The order of the levels of a Cornell potential with a softened coupling for strangeonium

In the continuum in three dimensions, H = −2∇² + V(r), in GeV and GeV⁻¹, for two quarks of mass 0.5, with V(r) = −0.6(1 − e^(−4r))/r + 0.16r. A level's label starts with its number of radial nodes plus one. In what order do the lowest levels come, and how short a proof does each step have?

Bounds are rounded outwards (lower ones down, upper ones up), and each staircase's heights away from the curve that it bounds, sometimes with an extra margin. Gaps between levels come from the printed numbers.

At a fixed energy ε, the reduced radial function obeys w″ = Qw, with Q = ℓ(ℓ + 1)/r² + 0.5(V − ε). By Sturm's theorem its zeros count the sector's levels below ε, and raising Q can only remove zeros. So a staircase above Q can prove that one level is below ε, and a staircase below Q that the next is above. The table lists consecutive levels from a validated integration, with the running number of states, not counting spin. It then gives the uncertified kinetic energy, the gap to the next level, between the middles of their intervals and relative to the lower one's kinetic energy, a separating ε, and the fewest steps found for the two staircases, with at most 60 each and round radii.

level | E between | states | ⟨T⟩ | gap | ε | steps
1s | 0.6392 and 0.6393 | 1 | 0.374 | 126% | 0.9 | 5 + 2
1p | 1.1116 and 1.1117 | 4 | 0.464 | 55% | 1.2 | 13 + 9
2s | 1.3659 and 1.3660 | 5 | 0.557 | 20% | 1.44 | 19 + 18
1d | 1.4754 and 1.4755 | 10 | 0.561 | 41% | 1.59 | 9 + 9
2p | 1.7055 and 1.7056 | 13 | 0.642 | 13% | 1.75 | 34 + 13
1f | 1.7921 and 1.7922 | 20 | 0.654 | 21% | 1.83 | 21 + 17
3s | 1.9286 and 1.9287 | 21 | 0.723 | 10% | 1.97 | 58 + 38
2d | 2.0038 and 2.0039 | 26 | 0.726 | 11% | 2.04 | 42 + 12
1g | 2.0801 and 2.0802 | 35 | 0.741 | – | – | –

Three of these pairs of staircases are written out below. On a step of height ±k², let a be k times its length. Then y = w′/w becomes k(y + k tanh a)/(k + y tanh a) for +k², and k(y − k tan a)/(k + y tan a) for −k². w starts at zero, and the last step adds a zero if it's entered with y < −k. A wall is an infinitely high step, which starts w at zero or ends the count. Each row gives the radius where a step ends, its height (proved in interval arithmetic), a, the new y and the zeros so far. The proof itself uses unrounded a and y.

For 1p < 1.2, Q = 2/r² − 0.3/r − 0.6 + 0.08r + 0.3e^(−4r)/r, and a staircase above Q must give at least one zero:
r | height | a | y | zeros
0.59 | wall | – | ∞ | 0
1.1 | 4.733 | 1.110 | 2.706 | 0
1.6 | 0.872 | 0.4669 | 1.376 | 0
2.1 | 0.123 | 0.1754 | 0.8547 | 0
2.65 | −0.121 | 0.1913 | 0.5335 | 0
4.3 | −0.216 | 0.7669 | 0.04066 | 0
5.1 | −0.173 | 0.3327 | −0.09972 | 0
5.8 | −0.128 | 0.2504 | −0.2059 | 0
6.6 | −0.071 | 0.2132 | −0.3165 | 0
7.6 | 0.004 | 0.06325 | −0.4570 | 0
9.1 | 0.12 | 0.5196 | −0.7880 | 0
13.5 | 0.469 | 3.013 | 0.7337 | 1
∞ | wall | – | – | 1

For 2s > 1.2, Q = −0.3/r − 0.6 + 0.08r + 0.3e^(−4r)/r, and a staircase below Q must give at most one zero:
r | height | a | y | zeros
0.5 | −1.81 | 0.6727 | 1.689 | 0
0.99 | −1.08 | 0.5092 | 0.5812 | 0
1.65 | −0.82 | 0.5977 | −0.02449 | 0
4.3 | −0.65 | 2.136 | 1.188 | 1
5.6 | −0.33 | 0.7468 | 0.2253 | 1
6.6 | −0.21 | 0.4583 | −0.0006051 | 1
8.1 | −0.12 | 0.5196 | −0.1990 | 1
10.5 | 0.01 | 0.2400 | −0.3301 | 1
∞ | 0.21 | – | k ≈ 0.4583 | 1

For 2s < 1.44, Q = 0.02(−15/r − 36 + 4r + 15e^(−4r)/r), and a staircase above Q must give at least two zeros:
r | height | a | y | zeros
0.88 | −0.98 | 0.8712 | 0.8332 | 0
1.35 | −0.83 | 0.4282 | 0.2945 | 0
1.75 | −0.75 | 0.3464 | −0.01616 | 0
2.2 | −0.68 | 0.3711 | −0.3396 | 0
2.65 | −0.62 | 0.3543 | −0.7507 | 0
3.3 | −0.54 | 0.4777 | −2.400 | 0
5.1 | −0.37 | 1.095 | 0.5379 | 1
5.6 | −0.32 | 0.2828 | 0.2926 | 1
6.2 | −0.27 | 0.3118 | 0.1059 | 1
6.6 | −0.23 | 0.1918 | 0.01227 | 1
7.1 | −0.19 | 0.2179 | −0.08374 | 1
7.7 | −0.14 | 0.2245 | −0.1783 | 1
8.3 | −0.09 | 0.1800 | −0.2611 | 1
8.9 | −0.04 | 0.1200 | −0.3385 | 1
9.6 | 0.02 | 0.09899 | −0.4249 | 1
10.5 | 0.1 | 0.2846 | −0.5375 | 1
12 | 0.22 | 0.7036 | −0.8298 | 1
16.5 | 0.59 | 3.457 | 0.8087 | 2
∞ | wall | – | – | 2

For 1d > 1.44, Q = 6/r² − 0.3/r − 0.72 + 0.08r + 0.3e^(−4r)/r, and a staircase below Q must give no zeros:
r | height | a | y | zeros
1.55 | 1.708 | 2.026 | 1.353 | 0
2.1 | 0.665 | 0.4485 | 0.9989 | 0
2.55 | 0.289 | 0.2419 | 0.7818 | 0
2.95 | 0.103 | 0.1284 | 0.6276 | 0
3.3 | 0.004 | 0.02214 | 0.5157 | 0
3.7 | −0.067 | 0.1035 | 0.4050 | 0
4.2 | −0.116 | 0.1703 | 0.2876 | 0
6.1 | −0.141 | 0.7134 | −0.02249 | 0
6.6 | −0.12 | 0.1732 | −0.08406 | 0
7 | −0.1 | 0.1265 | −0.1286 | 0
7.4 | −0.081 | 0.1138 | −0.1699 | 0
7.9 | −0.059 | 0.1214 | −0.2182 | 0
8.4 | −0.03 | 0.08660 | −0.2619 | 0
8.9 | 0.001 | 0.01581 | −0.3008 | 0
9.6 | 0.034 | 0.1291 | −0.3505 | 0
10.5 | 0.081 | 0.2561 | −0.4039 | 0
12 | 0.145 | 0.5712 | −0.4581 | 0
∞ | 0.256 | – | k ≈ 0.5060 | 0

For 1d < 1.59, Q = 6/r² − 0.3/r − 0.795 + 0.08r + 0.3e^(−4r)/r, and a staircase above Q must give at least one zero:
r | height | a | y | zeros
1.95 | wall | – | ∞ | 0
3.1 | 0.786 | 1.020 | 1.152 | 0
4.1 | −0.019 | 0.1378 | 0.5246 | 0
6.4 | −0.183 | 0.9839 | −0.04171 | 0
7.5 | −0.128 | 0.3935 | −0.1999 | 0
8.6 | −0.06 | 0.2694 | −0.3455 | 0
10 | 0.036 | 0.2656 | −0.5616 | 0
13 | 0.258 | 1.524 | 18.39 | 1
∞ | wall | – | – | 1

For 2p > 1.59, Q = 2/r² − 0.3/r − 0.795 + 0.08r + 0.3e^(−4r)/r, and a staircase below Q must give at most one zero:
r | height | a | y | zeros
1.1 | 0.676 | 0.9044 | 1.144 | 0
1.85 | −0.225 | 0.3558 | 0.5105 | 0
6.2 | −0.439 | 2.882 | 0.8628 | 1
7.3 | −0.296 | 0.5985 | 0.2363 | 1
8.2 | −0.215 | 0.4173 | 0.02505 | 1
9.3 | −0.146 | 0.4203 | −0.1416 | 1
10.5 | −0.061 | 0.2964 | −0.2630 | 1
12 | 0.034 | 0.2766 | −0.3467 | 1
∞ | 0.153 | – | k ≈ 0.3912 | 1